Freezing one spin at a time: a lower bound for a cuboctahedron in the Hubbard model

The 12 sites have one orbital each, and the 24 bonds are 1–2–3, 4–5, 6–7, 8–9–10, 11–12, 1–3, 1–4, 1–5, 2–6, 2–8, 3–9, 3–10, 4–6, 4–7, 5–10, 5–12, 6–8, 7–11, 7–12, 8–11, 9–11 and 10–12. The Hamiltonian is H = −t Σ hᵢⱼ + U Σ nᵢ↑nᵢ↓, where hᵢⱼ = Σσ (c†ᵢσ cⱼσ + h.c.) hops along a bond. Here t = 1 and U = 2, so energies are in units of t.

We bound E₀, the lowest energy of this finite lattice model with 10 electrons, from below using only 12×12 matrices.

Bounds are rounded outwards (lower ones down, upper ones up), unless marked “about”. Percentages come from the printed numbers.

The one-electron levels are −4, −2 (three times), 0 (three times) and 2 (five times), so 10 free electrons leave an open shell, with two in the three orbitals at 0. Minimizing the one-body part and the interaction separately gives about −20.00. From above, the best determinant found, which breaks spin symmetry with |n↑ − n↓| up to 0.33, gives −16.095 and a Lanczos vector of spin 0 over 627,264 determinants gives E₀ ≤ −16.521, a correlation energy of 0.426.

Every multiplet has a state with five electrons of each spin. Write H = H↑ + H↓, where H↑ has the up spins' one-body terms and half of the interaction. The down electrons don't move in H↑ (a Falicov–Kimball model), so its minimum is found by freezing them on five sites, raising those by 1, and filling the lowest five levels. H↓ has the same minimum. There are 792 patterns, in 24 symmetry classes, and all were bounded in interval arithmetic in <0.01 s. These are the lowest eight and the highest two. A bond is cut if just one of its ends holds a frozen electron.

frozen on | equivalent patterns | bonds cut | moving electrons there | energy ≥
{2, 3, 5, 7, 9} | 24 | 16 | 1.25 | −8.5504
{2, 3, 4, 5, 7} | 48 | 14 | 1.24 | −8.5489
{1, 3, 5, 7, 8} | 24 | 16 | 1.28 | −8.5245
{1, 2, 4, 6, 9} | 24 | 12 | 1.32 | −8.5158
{2, 3, 4, 7, 9} | 48 | 14 | 1.32 | −8.5076
{1, 2, 5, 7, 9} | 24 | 16 | 1.34 | −8.3795
{1, 5, 6, 7, 9} | 12 | 16 | 1.36 | −8.3721
{1, 2, 5, 6, 9} | 48 | 14 | 1.37 | −8.3632
{1, 3, 4, 7, 9} | 24 | 12 | 1.52 | −8.2777
{3, 4, 6, 7, 9} | 24 | 12 | 1.56 | −8.2649

With {2, 3, 5, 7, 9} frozen, the filled levels are −3.630, −1.814, −1.734, −1.373 and 0, and the next is 0.471. No pattern cuts more than its 16 bonds. Before rounding, the filled levels add up to the table's first energy, so E₀ ≥ 2×(−8.5504) = −17.1008. That closes 83% of the distance from −20.00 to the upper bound and leaves 136% of the correlation energy. A term Σ wᵢ(nᵢ↑ − nᵢ↓) can be moved from one half to the other, but all sites are equivalent and the bound is concave in w, so that gains nothing. For other U and electron numbers N the same steps give:

U | N | a lowest pattern at w = 0 | bonds cut | E₀ ≥ | E₀ ≤ (determinant)
−4 | 10 | {1, 3, 5, 7, 8} | 16 | −32.180 | −29.608
0.5 | 10 | {2, 3, 5, 7, 9} | 16 | −19.196 | −19.005
4 | 10 | {2, 3, 4, 5, 7} | 14 | −14.988 | −12.487
8 | 10 | {2, 3, 4, 5, 7} | 14 | −12.414 | −8.602
16 | 10 | {2, 3, 4, 5, 7} | 14 | −10.170 | −6.359
2 | 4 | {1, 2} | 6 | −11.744 | −11.507
2 | 6 | {1, 3, 7} | 10 | −15.323 | −14.683
2 | 8 | {1, 5, 6, 9} | 14 | −17.783 | −17.333
2 | 12 | {1, 3, 5, 7, 8, 9} | 16 | −15.478 | −14.263
2 | 14 | {1, 4, 5, 6, 8, 9, 10} | 12 | −12.456 | −11.833
2 | 16 | {1, 2, 3, 4, 5, 6, 7, 8} | 8 | −6.974 | −5.632